N–H stretches of hydroxylamine with 3 quanta

In hydroxylamine (SMILES NO), with the dihedral (lone pair)–N–O–H near 0°, take 2 N–H bonds that share their N atom, namely those of the NH₂ group, and no other motion. With Δrᵢ a bond's extension and Morse parameters a = 2.2 Å⁻¹, let xᵢ = aᵢΔrᵢ ∈ ℝ, pᵢ = −i∂/∂xᵢ and yᵢ = 1 − exp(−xᵢ). Masses, angles and B3LYP/def2-SVP force constants, rounded, give in cm⁻¹

H = 86.8(p₁² + p₂²) − 2.93p₁p₂ + 34700(y₁² + y₂²) − 30y₁y₂.

With eigenvalues E₀ ≤ E₁ ≤ … counted by multiplicity, enclose the cluster E₆ to E₉, in which the bonds share 3 quanta. All claims are about this model, not about experiment.

Bounds, including derived ones and the highest Ritz value, are rounded outwards (lower ones down, upper ones up), and the fraction paid for each cross term is rounded up. Percentages come from the printed numbers.

Uncoupled, the Morse levels are 3471.000(v + ½) − 86.8(v + ½)². In products of those states the cluster's diagonal energies are 12798.9 for |30⟩, |03⟩; 13145.9 for |21⟩, |12⟩. Moving one quantum gives elements such as ⟨30|H|21⟩ = −44.2 and ⟨21|H|12⟩ = −51.2; for harmonic bonds 1 and 2 with a single quantum it would be −1.465·19.99 − 15/19.99 = −30.0, where 19.99 is √(34700/86.8). The eigenvalues of this block are the usual local-mode estimate, and are not bounds.

To count levels, pay for each cross term out of its two squares (2|ab| ≤ a² + b²). That leaves 0.983 of the pᵢ² terms and 0.999 of the yᵢ² terms, so H is at least a sum of Morse oscillators with levels 3439.649(v + ½) − 85.3244(v + ½)². It gives E₆ ≥ 12692, which is 99.2 too low. But it has just 10 states with at most 3 quanta, and the lowest of the others, |04⟩, proves E₁₀ ≥ 15449.

That is 2247 above the highest Ritz value in those 10 products, 13201.69, so Temple's inequality, with that Ritz vector's variance, gives E₉ ≥ 13199.93. For the other levels it would divide by spacings inside the cluster. Lehmann's method needs only the outer gap: if (H − λ)(H − 15449) is negative on a j-dimensional space, then E_(10−j) > λ. The table gives the distance between Lehmann's and Ritz's bounds before rounding (but with their floating-point margins), for three levels and for the widest in the cluster, which is also given relative to the cluster's spread of 410.

quanta in the basis | functions | E₀ | E₆ | E₉ | widest | widest/spread | time
≤ 3 | 10 | 0.00062 | 1.0 | 1.7 | 2.0 | 0.49% | 20 ms
≤ 5 | 21 | 9.2×10⁻⁶ | 0.20 | 0.14 | 0.40 | 0.098% | 20 ms
≤ 7 | 36 | 4.0×10⁻⁷ | 0.0076 | 0.0037 | 0.011 | 0.0027% | 20 ms
≤ 9 | 55 | 1.5×10⁻⁷ | 0.00041 | 0.00019 | 0.00046 | 0.00011% | 30 ms

The best enclosures are 3427.46764 ≤ E₀ ≤ 3427.46765 and the following. The last column is the Ritz state's weight on products with all quanta in one bond, uncertified.

level | enclosure | block's eigenvalue | which is | weight
E₆ | [12791.2438, 12791.2443] | 12791.618 | too high | 0.98
E₇ | [12794.1860, 12794.1865] | 12794.616 | too high | 0.99
E₈ | [13101.2846, 13101.2852] | 13101.875 | too high | 0.02
E₉ | [13200.9762, 13200.9764] | 13201.463 | too high | 0.01

The same calculation encloses the lower clusters. The lowest 2 levels of a cluster span [55.593, 55.594] with 1 quantum, [17.701, 17.702] with 2 and [2.9417, 2.9427] with 3. So for these N–H bonds the span provably shrinks from 1 to 3 quanta.

Gaps and ratios use the printed bounds unless stated. Intermediate decimals and uncertified values are each rounded from full precision.